Glauber dynamics of the Ising model with mixed couplings on the three-leg tube

Every site of the three-leg tube (each site has 2 leg bonds and 2 rung bonds) has a spin + or −. A configuration's weight has a factor 5/3 per leg bond with equal spins and 2/3 per rung bond with equal spins. At rate 1 each site is redrawn given the rest. Bound the generator's least nonzero decay rate Δ, for all large periodic systems whose length is a multiple of 6 cells.

All bounds and ranges are rounded outwards (lower limits down, upper ones up). The percentage width comes from the printed bounds.

Dobrushin's bound. A one-site difference between two coupled copies heals at rate 1. It spreads to a neighbour no faster than its influence, the total variation by which it changes that neighbour's law. So Δ ≥ 1 − Σ influence. Throughout, outside neighbours are treated as independent, even if shared or adjacent, which only adds cases. A site's law, as one neighbour (the partner) changes, with one row for each value of its odds:
other neighbours | odds +:− without the partner | P(+) if the partner is +, − | influence
leg bond:
leg +, rung ++ | 20:27 | 100/181, 4/13 | 576/2353
leg +, rung +− | 5:3 | 25/34, 1/2 | 4/17
leg +, rung −− | 15:4 | 25/29, 9/13 | 64/377
leg −, rung ++ | 4:15 | 4/13, 4/29 | 64/377
leg −, rung +− | 3:5 | 1/2, 9/34 | 4/17
leg −, rung −− | 27:20 | 9/13, 81/181 | 576/2353
rung bond:
leg ++, rung + | 50:27 | 100/181, 25/34 | 1125/6154
leg ++, rung − | 25:6 | 25/34, 25/29 | 125/986
leg +−, rung + | 2:3 | 4/13, 1/2 | 5/26
leg +−, rung − | 3:2 | 1/2, 9/13 | 5/26
leg −−, rung + | 6:25 | 4/29, 9/34 | 125/986
leg −−, rung − | 27:50 | 9/34, 81/181 | 1125/6154
With the largest influences rounded up, 1 − (2·0.2448 + 2·5/26) gives Δ ≥ 0.125.

Pairs. Minus the generator is a sum H of projectors hₓ = 1 − (conditional average over site x), which commute unless adjacent, so H² ≥ H + Σ{h,h′} over bonds. Also {h,h′} ≥ −c(h + h′), with c the two sites' maximal correlation given the rest. The largest distinct values:
bond | their odds without each other | joint weights | c²
leg | 20:27, 20:27 | [[400,324], [324,729]] | 186624²/(724·1053·724·1053) = 0.0599
rung | 2:3, 2:3 | [[4,9], [9,9]] | 45²/(13·18·13·18) = 25/676
So the largest c on each bond equals the largest influence, and this gains nothing on Dobrushin.

The coefficient of h may depend on the other sites, which h leaves alone. An exact check shows {h,h′} + ah + a′h′ ≥ 0 with these a, listed by the site's odds without its partner, for partner +, −:
leg bond: 20:27 → 0.24, 0.26; 27:20 → 0.26, 0.24; 5:3 → 0.25, 0.23; 15:4 → 0.27, 0.15; 4:15 → 0.15, 0.27; 3:5 → 0.23, 0.25
rung bond: 50:27 → 0.18, 0.2; 25:6 → 0.13, 0.15; 27:50 → 0.2, 0.18; 2:3 → 0.21, 0.19; 3:2 → 0.19, 0.21; 6:25 → 0.15, 0.13
Over its bonds, a site's a add up, for example, to 2·0.24 + 2·0.18 = 0.84 amid leg ++, rung ++; 2·0.25 + 0.2 + 0.13 = 0.83 amid leg ++, rung +−; 0.26 + 0.15 + 2·0.21 = 0.83 amid leg +−, rung ++; 0.23 + 0.23 + 0.19 + 0.19 = 0.84 amid leg +−, rung +−; 0.26 + 0.15 + 2·0.21 = 0.83 amid leg +−, rung −−; 2·0.25 + 0.2 + 0.13 = 0.83 amid leg −−, rung +−; 2·0.24 + 2·0.18 = 0.84 amid leg −−, rung −−. The largest possible sum is 0.84, so Δ ≥ 0.16.

Clusters. A semidefinite program shares the products in H² among the bonds and the connected sets of k sites, so that each set's Σb{h,h′} + Σah is ≥ 0 for every boundary. Then Δ ≥ 1 − Σa, summed over the sets that contain a site.
k | shapes | boundary cases | Δ ≥ (each a constant) | Δ ≥ (each a depends on the neighbours) | unknowns in the latter | seconds
2 | 2 | 42 | 0.125 | 0.178 | 24 | 0.03
3 | 3 | 259 | 0.327 | 0.364 | 100 | 0.3
4 | 7 | 1645 | 0.340 | 0.369 | 273 | 17
Without the positive products of non-neighbours, k = 4 gives 0.365.

Upper bound. Δ ≤ ⟨H²⟩/⟨H⟩ for any test function. Take Σεₓuₓ, with u = 1, −1 on +, − and ε having phases in multiples of π/3 whose differences have mean cosine 1 on leg bonds and −1/2 on rung bonds (averaging over the pattern's symmetric images gives every such bond that mean). With dₓ = hₓuₓ, the ratio is 1 + 2Σ_bonds Re(ε*ε′)⟨dd′⟩/Σ_sites |ε|²⟨d²⟩. Each average lies between its extremes over all boundary conditions of a surrounding patch:
patch | ⟨d²⟩ | ⟨dd′⟩ leg | ⟨dd′⟩ rung | Δ ≤
8 sites (0.02 s) | 0.783 to 0.847 | −0.192 to −0.168 | 0.134 to 0.146 | 0.446
10 sites (0.02 s) | 0.808 to 0.832 | −0.187 to −0.175 | 0.136 to 0.143 | 0.416
14 sites (0.04 s) | 0.819 to 0.826 | −0.183 to −0.18 | 0.138 to 0.14 | 0.398
20 sites (0.6 s) | 0.8231 to 0.8237 | −0.1823 to −0.182 | 0.13935 to 0.13945 | 0.389
Per cell, the last is 1 + (−6·0.182 − 3·0.13935)/(3·0.8237). So 0.369 ≤ Δ ≤ 0.389, a width of 5.1% of the upper bound.